Casimir inequalities for the spin-(5/2, 1) Heisenberg cross-coupled ladder

Each cell n ∈ ℤ has spins aₙ and bₙ of lengths 5/2 and 1 (ħ = 1), and

H = Σₙ [2 (aₙ·aₙ₊₁ + bₙ·bₙ₊₁) + aₙ·bₙ + 4 (aₙ·bₙ₊₁ + bₙ·aₙ₊₁)].

Bound the ground-state energy per cell, e, in exact rationals by adding angular momenta.

Bounds and percentage ranges are rounded outwards (lower ends down, upper ends up), but a fraction's decimal after ≈ is rounded to the nearest. The gap and percentages come from the printed bounds.

Averaged over n, let x = ⟨aₙ·aₙ₊₁⟩, y = ⟨bₙ·bₙ₊₁⟩, z = ⟨aₙ·bₙ⟩ and u = ⟨aₙ·bₙ₊₁ + bₙ·aₙ₊₁⟩/2, so that e = 2x + 2y + z + 8u. A block here is two groups of spins, with one coupling inside each and one between them. The pairs in a group of total length A add up to [A(A + 1) − Σs(s + 1)]/2, and groups of lengths A ≥ B have a scalar product in [−B(A + 1), AB]. A block's lowest level, averaged over its images under the lattice's symmetries, is a linear inequality on the means, and a linear program combines these.

Single bonds give x ≥ −35/4, y ≥ −2, z ≥ −7/2 and u ≥ −7/2, so e ≥ −35/2 − 4 − 7/2 − 28 = −53.

Blocks of three spins:
- a₂·(a₁ + a₃) ≥ −5/2×(5 + 1), so x ≥ −15/2 (the last optimum had −35/4).
- With b₁ + a₂ of length 3/2, 5/2 or 7/2, 5 a₁·(b₁ + a₂) + 7 b₁·a₂ is at least −105/4 − 49/2 = −203/4, −175/4 − 7 = −203/4 or −225/4 + 35/2 = −155/4, so 5x + 5z + 7u ≥ −203/4 (was −343/4).
- With a₂ + b₂ of length 3/2, 5/2 or 7/2, 7 b₁·(a₂ + b₂) + 2 a₂·b₂ is at least −35/2 − 7 = −49/2, −49/2 − 2 = −53/2 or −63/2 + 5 = −53/2, so 7y + 2z + 7u ≥ −53/2 (was −91/2).
- b₂·(a₁ + a₃) ≥ −1×(5 + 1), so u ≥ −3 (was −7/2).
Then e = (11/7)x + (3/35)(5x + 5z + 7u) + (2/7)(7y + 2z + 7u) + (27/5)u ≥ −165/14 − 87/20 − 53/7 − 81/5 = −5587/140 ≈ −39.9071. An optimal point is x = −15/2, y = −43/35, z = 31/20, u = −3.

Blocks of four spins:
- With a₂ + b₂ of length 3/2, 5/2 or 7/2, 7 (a₁ + a₃)·(a₂ + b₂) + 12 a₂·b₂ is at least −63 − 42 = −105, −105 − 12 = −117 or −147 + 30 = −117, so 7x + 6z + 7u ≥ −117/2 (was −321/5).
- a₂·(a₁ + b₁ + a₃) ≥ −5/2×(6 + 1), so 2x + u ≥ −35/2 (was −18).
- b₂·(a₁ + b₁ + a₃) ≥ −1×(6 + 1), so y + 2u ≥ −7 (was −253/35).
Then e = (1/6)(7x + 6z + 7u) + (5/12)(2x + u) + 2(y + 2u) + (29/12)u ≥ −39/4 − 175/24 − 14 − 29/4 = −919/24 ≈ −38.2917. An optimal point is x = −29/4, y = −1, z = 53/24, u = −3.

Blocks of five spins:
- With a₂ + b₂ of length 3/2, 5/2 or 7/2, (a₂ + b₂)·(a₁ + b₁ + a₃) + 2 a₂·b₂ is at least −21/2 − 7 = −35/2, −35/2 − 2 = −39/2 or −49/2 + 5 = −39/2, so 2x + y + 2z + 3u ≥ −39/2 (was −241/12).
- a₂·(a₁ + b₁ + a₃ + b₃) ≥ −5/2×(7 + 1), so x + u ≥ −10 (was −41/4).
Then e = (1/2)(2x + y + 2z + 3u) + (x + u) + (3/2)(y + 2u) + (5/2)u ≥ −39/4 − 10 − 21/2 − 15/2 = −151/4 = −37.75. An optimal point is x = −7, y = −1, z = 9/4, u = −3.

Blocks of six spins:
- With a₂ + b₂ of length 3/2, 5/2 or 7/2, 7 (a₂ + b₂)·(a₁ + b₁ + a₃ + b₃) + 16 a₂·b₂ is at least −84 − 56 = −140, −140 − 16 = −156 or −196 + 40 = −156, so 7x + 7y + 8z + 14u ≥ −78 (was −80).
Then e = (1/8)(7x + 7y + 8z + 14u) + (9/8)(x + u) + (9/8)(y + 2u) + (23/8)u ≥ −39/4 − 45/4 − 63/8 − 69/8 = −75/2 = −37.5. An optimal point is x = −7, y = −1, z = 5/2, u = −3.

All two-group blocks of up to six among seven consecutive spins (ordered a₁, b₁, a₂, …), with 10 unknowns, stay at −75/2.

From above, take products of blocks in which two groups at full length are coupled to their least total spin. The projection theorem gives the moments, and a bond between blocks has their product. Periods of 1, 2, 3 and 4 cells were searched.
- Single spins, repeated every two cells: point a₁, b₁ up and a₂, b₂ down. Then x = −25/4, y = −1, z = 5/2 and u = −5/2, so e ≤ −32.
- Pairs: nothing lower was found.
- Up to four spins, repeated every four cells: couple a₁ + b₁ + a₃ (spin 6) with b₂ to total spin 5, pointing up, so that, for example, ⟨b₁·b₂⟩ = −7/6, ⟨a₁·b₂⟩ = −35/12, ⟨bᶻ₁⟩ = 35/36, ⟨aᶻ₁⟩ = 175/72 and ⟨bᶻ₂⟩ = −5/6; couple a₂ + a₄ + b₄ (spin 6) with b₃ to total spin 5, pointing down, so that, for example, ⟨a₂·b₃⟩ = −35/12, ⟨b₃·b₄⟩ = −7/6, ⟨aᶻ₂⟩ = −175/72, ⟨bᶻ₄⟩ = −35/36 and ⟨bᶻ₃⟩ = 5/6. Then x = −30625/5184, y = (−2×7/6 − 25/36 − 1225/1296)/4 = −5149/5184, z = (2×5/2 + 2×875/432)/4 = 1955/864 and u = (−4×6125/2592 − 4×35/12)/8 = −13685/5184, so e ≤ −84649/2592 ≈ −32.6578.

Numerically, locally translation-invariant density matrices on 6 spins certify e ≥ −37.178 (2 s for the best cluster tried), and a matrix-product state of bond dimension 32 certifies e ≤ −35.935 (2 s). The gap between the rational bounds −75/2 and −84649/2592 is 4.84, about 13% of |e| ≈ 35.935. By the numerical bounds, the rational lower bound's own error is 6 to 33% of that gap.

The matrix-product state has x = −6.720, y = −0.979, z = 2.448 and u = −2.873 (uncertified). Its excess over −75/2, which includes its own error, is the sum of each inequality's slack times its multiplier:

inequality | slack | multiplier | product
7x + 7y + 8z + 14u ≥ −78 | 3.469 | 1/8 | 0.434
x + u ≥ −10 | 0.407 | 9/8 | 0.458
y + 2u ≥ −7 | 0.275 | 9/8 | 0.309
u ≥ −3 | 0.127 | 23/8 | 0.365

These products, from the rounded means, add up to 1.566.

With coupling J on the u bonds, e = 2x + 2y + z + 2Ju. Other blocks then matter too, and give y ≥ −3/2, 5x + 6z + 5u ≥ −87/2, 2y + z ≥ −11/2, 3x + 10y + 12z + 12u ≥ −185/4, y + u ≥ −4 and 2y + u ≥ −11/2.

J | optimal x, y, z, u | e ≥
0 to 5/12 | −15/2, −3/2, −5/2, 9/5 | −41/2 + (18/5)J
5/12 to 1/2 | −15/2, −3/2, −113/48, 13/8 | −977/48 + (13/4)J
1/2 to 7/8 | −15/2, −3/2, 115/144, −55/36 | −2477/144 − (55/18)J
7/8 to 2 | −15/2, −3/2, 5/2, −5/2 | −31/2 − 5J
2 to 8 | −7, −1, 5/2, −3 | −27/2 − 6J